A two-dimensional donor in a magnetic field: moment bounds

In effective atomic units H = ½(p + A)² − 1/r in the continuum plane, with A_φ = ½r and no spin. Enclose E, the lowest level that goes as e^(imφ) with m = −1.

Bounds are rounded outwards (lower ones down, upper ones up). Gaps and percentages come from the printed numbers.

The radial potential is 0.5/r² − 1/r − 0.5 + 0.125r². Without the charge, the lowest radial function is g = r exp(−0.25r²), at 0.5. Write E = 0.5 − b. Then b > 0, and dropping the r² term gives b ≤ 11/9.

The true radial function ψ is positive, so μⱼ = ∫rʲgψ dr are moments of a positive measure. Testing the equation against rʲg gives (b + ½j)μⱼ₊₁ = μⱼ + ½j(j + 2)μⱼ₋₁. From μ₀ = 1,
  μ₁ = 1/b
  μ₂ = (μ₁ + (3/2)μ₀)/(b + 0.5) = (2 + 3b)/[b(1 + 2b)]
  μ₃ = (μ₂ + 4μ₁)/(b + 1) = (6 + 11b)/[b(1 + 2b)(1 + b)]
  μ₄ = (μ₃ + (15/2)μ₂)/(b + 1.5) = (42 + 97b + 45b²)/[b(1 + 2b)(1 + b)(3 + 2b)]
  μ₅ = (μ₄ + 12μ₃)/(b + 2) = (258 + 637b + 309b²)/[b(1 + 2b)(1 + b)(3 + 2b)(2 + b)]
  μ₆ = (μ₅ + (35/2)μ₄)/(b + 2.5) = (3456 + 9534b + 7163b² + 1575b³)/[b(1 + 2b)(1 + b)(3 + 2b)(2 + b)(5 + 2b)]

So every Hankel determinant of the moments is positive. Each is cleared of positive factors here, and solved within the interval left so far.
  μ₀μ₂ − μ₁²: −1 + 3b² > 0, so b ≥ 0.57735.
  μ₁μ₃ − μ₂²: 2 + 7b + b² − 9b³ > 0, so b ≤ 1.0517.
  3×3, from μ₀ to μ₄: 6 + b − 118b² − 222b³ + 120b⁴ + 470b⁵ + 216b⁶ > 0, so b ≥ 0.68605.
  3×3, from μ₁ to μ₅: 180 + 1896b + 6635b² + 7642b³ − 5496b⁴ − 19650b⁵ − 14978b⁶ − 3672b⁷ > 0, so b ≤ 0.72316.
  4×4, from μ₀ to μ₆: 8532 + 91260b + 368325b² + 544844b³ − 600668b⁴ − 3390312b⁵ − 4363248b⁶ − 6056b⁷ + 6045600b⁸ + 7289136b⁹ + 4090092b¹⁰ + 1148736b¹¹ + 129600b¹² > 0, so b ≥ 0.70270.

To illustrate, take b a little off the final result. At b = 0.7, μ₁ to μ₆ are 1.42857, 2.44048, 4.79692, 10.5002, 25.2086 and 65.3008, and the matrix from μ₀ has pivots 1.00, 0.400, 0.247 and −0.62. At b = 0.71, μ₁ to μ₇ are 1.40845, 2.40368, 4.70028, 10.2841, 24.6079, 63.7320 and 176.367, and the matrix from μ₁ has pivots 1.41, 0.598, 0.364 and −2.3. So both are excluded.

Exact root isolation continues this, with abs(b) taken at the last upper bound:
last moment | degree in b | b ≥ | b ≤ | gap/abs(b) | seconds
μ₂ | 2 | 0.57 | 1.23 | 0.94 | <0.001
μ₃ | 3 | 0.57 | 1.06 | 0.70 | 0.001
μ₄ | 6 | 0.68 | 1.06 | 0.54 | 0.004
μ₅ | 7 | 0.686 | 0.724 | 0.054 | 0.003
μ₆ | 12 | 0.702 | 0.724 | 0.031 | 0.007
μ₇ | 14 | 0.7027 | 0.7062 | 0.0050 | 0.009
μ₈ | 20 | 0.7045 | 0.7062 | 0.0024 | 0.02
μ₉ | 22 | 0.70458 | 0.70490 | 4.5e-4 | 0.02
μ₁₀ | 30 | 0.70477 | 0.70490 | 1.8e-4 | 0.03
μ₁₁ | 33 | 0.704772 | 0.704800 | 4.0e-5 | 0.05
μ₁₂ | 42 | 0.704788 | 0.704800 | 1.7e-5 | 0.1
μ₁₃ | 45 | 0.7047888 | 0.7047911 | 3.3e-6 | 0.1
μ₁₄ | 56 | 0.70479025 | 0.70479107 | 1.2e-6 | 0.3
So −0.20479107 ≤ E ≤ −0.20479025. First-order theory gives b ≈ √0.5·Γ(3/2)/Γ(2) ≈ 0.6267, which understates the binding by 11%.